The transverse-field Ising model on a triangulated polyhedron with 15 vertices, at Γ = 4

With Pauli matrices on 15 sites, H = C − Γ Σ Xᵢ and C = Σ J ZᵢZⱼ over 39 bonds:
J = 1 on the path 1–2–…–15, 1–3, 1–4, 1–5, 1–6, 2–6, 2–8, 2–9, 3–9, 3–10, 4–10, 4–14, 5–7, 5–13, 5–14, 6–8, 7–12, 7–13, 8–11, 8–12, 9–11, 10–14, 10–15, 11–15, 12–15, 13–15
Bound the lowest energy E₀.

Bounds are rounded outwards (lower ones down, upper ones up), and the values g(b) are rounded down before they are summed. Errors come from the printed bounds.

C is least, −13, in 126 configurations, such as {1,2,5,8,10,12,13} down, which frustrates 1–2, 1–5, 2–8, 3–4, 3–9, 4–14, 5–13, 6–7, 8–12, 9–11, 11–15, 12–13, 14–15. So −13 − 15×4 = −73 ≤ E₀ ≤ −60, the energy with every X = 1. Give each site half of its bonds' energy, of size at most ½Σ|J|. Xᵢ anticommutes with that, so E₀ ≥ −12×√(4² + 2.5²) − 3×√(4² + 3²) ≥ −71.604. That ignores frustration. Sharing out only 0.55C, and bounding the rest by C's minimum, E₀ ≥ −0.45×13 − 12×√(4² + 1.375²) − 3×√(4² + 1.65²) ≥ −69.588.

No off-diagonal element is positive, so E₀ ≥ min Hψ/ψ over configurations, for any ψ > 0 (Barta). Take ψ = r^(C/2) with r = 0.9021. If flipping site i raises C by 2bᵢ, then Hψ/ψ = Σ g(bᵢ) with g(b) = −b/2 − 4×0.9021ᵇ, which is at least −5.156 at b = 6, −4.89 at 5, −4.649 at 4, −4.437 at 3, −4.256 at 2, −4.109 at 1, −4 at 0, −3.935 at −1, −3.916 at −2, −3.949 at −3, −4.041 at −4, −4.196 at −5, −4.423 at −6. The worst configuration at 7 of the 22 values of C:
C | configurations | down spins of the worst | Hψ/ψ
−13 | 126 | {1,2,5,8,10,12,13} | g(6) + 2g(3) + 2g(2) + 10g(1) ≥ −63.632
−11 | 744 | {1,2,5,8,10,12} | g(6) + g(4) + 2g(3) + g(2) + 7g(1) + 3g(−1) ≥ −63.503
−9 | 1842 | {2,5,8,10,12} | 2g(6) + 2g(3) + g(2) + 4g(1) + 6g(−1) ≥ −63.488
1 | 3804 | {3,5,6,12} | 2g(5) + g(4) + g(3) + 2g(1) + 3g(−1) + g(−2) + 4g(−3) + g(−4) ≥ −62.642
9 | 1156 | {2,7,11} | 3g(5) + g(0) + 3g(−1) + 4g(−3) + 2g(−4) + 2g(−5) ≥ −62.745
15 | 316 | {5,8} | 2g(6) + 2g(−1) + 8g(−3) + 2g(−5) + g(−6) ≥ −62.589
39 | 2 | {} | 12g(−5) + 3g(−6) ≥ −63.621
The other 15 values of C give at least −63.358, so Barta's bound is E₀ ≥ −63.632.

The eigenvector certifies −61.99764 ≤ E₀ ≤ −61.99763. It has mean X ≈ 0.97, and weight ≈ 0.015 on the 126 minima of C. Optimized Barta and Rayleigh bounds, with sizes counted after symmetry, and errors from that upper end relative to the 1.99763 that it gains below −60:
  log ψ ∝ C (1 parameter): −63.622 (81%) and −61.981 (0.83%)
  a weight per bond (5 parameters): −63.519 (76%) and −61.981 (0.83%)
  + ZᵢZⱼ at distance 2 (12 parameters, 0.2 s): −62.307 (15%) and −61.99694 (0.035%)
  + all ZᵢZⱼ (15 parameters, 0.2 s): −62.174 (8.8%) and −61.99747 (<0.01%)
  + any function of each bᵢ (25 parameters, 0.3 s): −62.038 (2.0%) and −61.99762 (<0.01%)
Minimizing ⟨H⟩ subject only to ⟨O†O⟩ ≥ 0 needs no enumeration. It gives −62.042 (2.2%; 48 moments) with O spanned by 1 and single Paulis, −62.042 (2.2%; 151 moments) with bond ZZ too and −61.9989 (0.064%; 1333 moments, 4 s) with all bond strings.

The two simple lower bounds at other fields, each retuned, with wC shared out among the sites and the rest bounded by C's minimum:
Γ | w | anticommutation ≥ | r | Barta ≥ | E₀ ≤
0.25 | 0.05 | −16.58 | 0.602 | −14.81 | −13.69
1 | 0.15 | −27.16 | 0.7624 | −22.87 | −20.51
3 | 0.4 | −55.45 | 0.8784 | −49.44 | −47.52
10 | 1 | −155.02 | 0.9549 | −151.74 | −150.89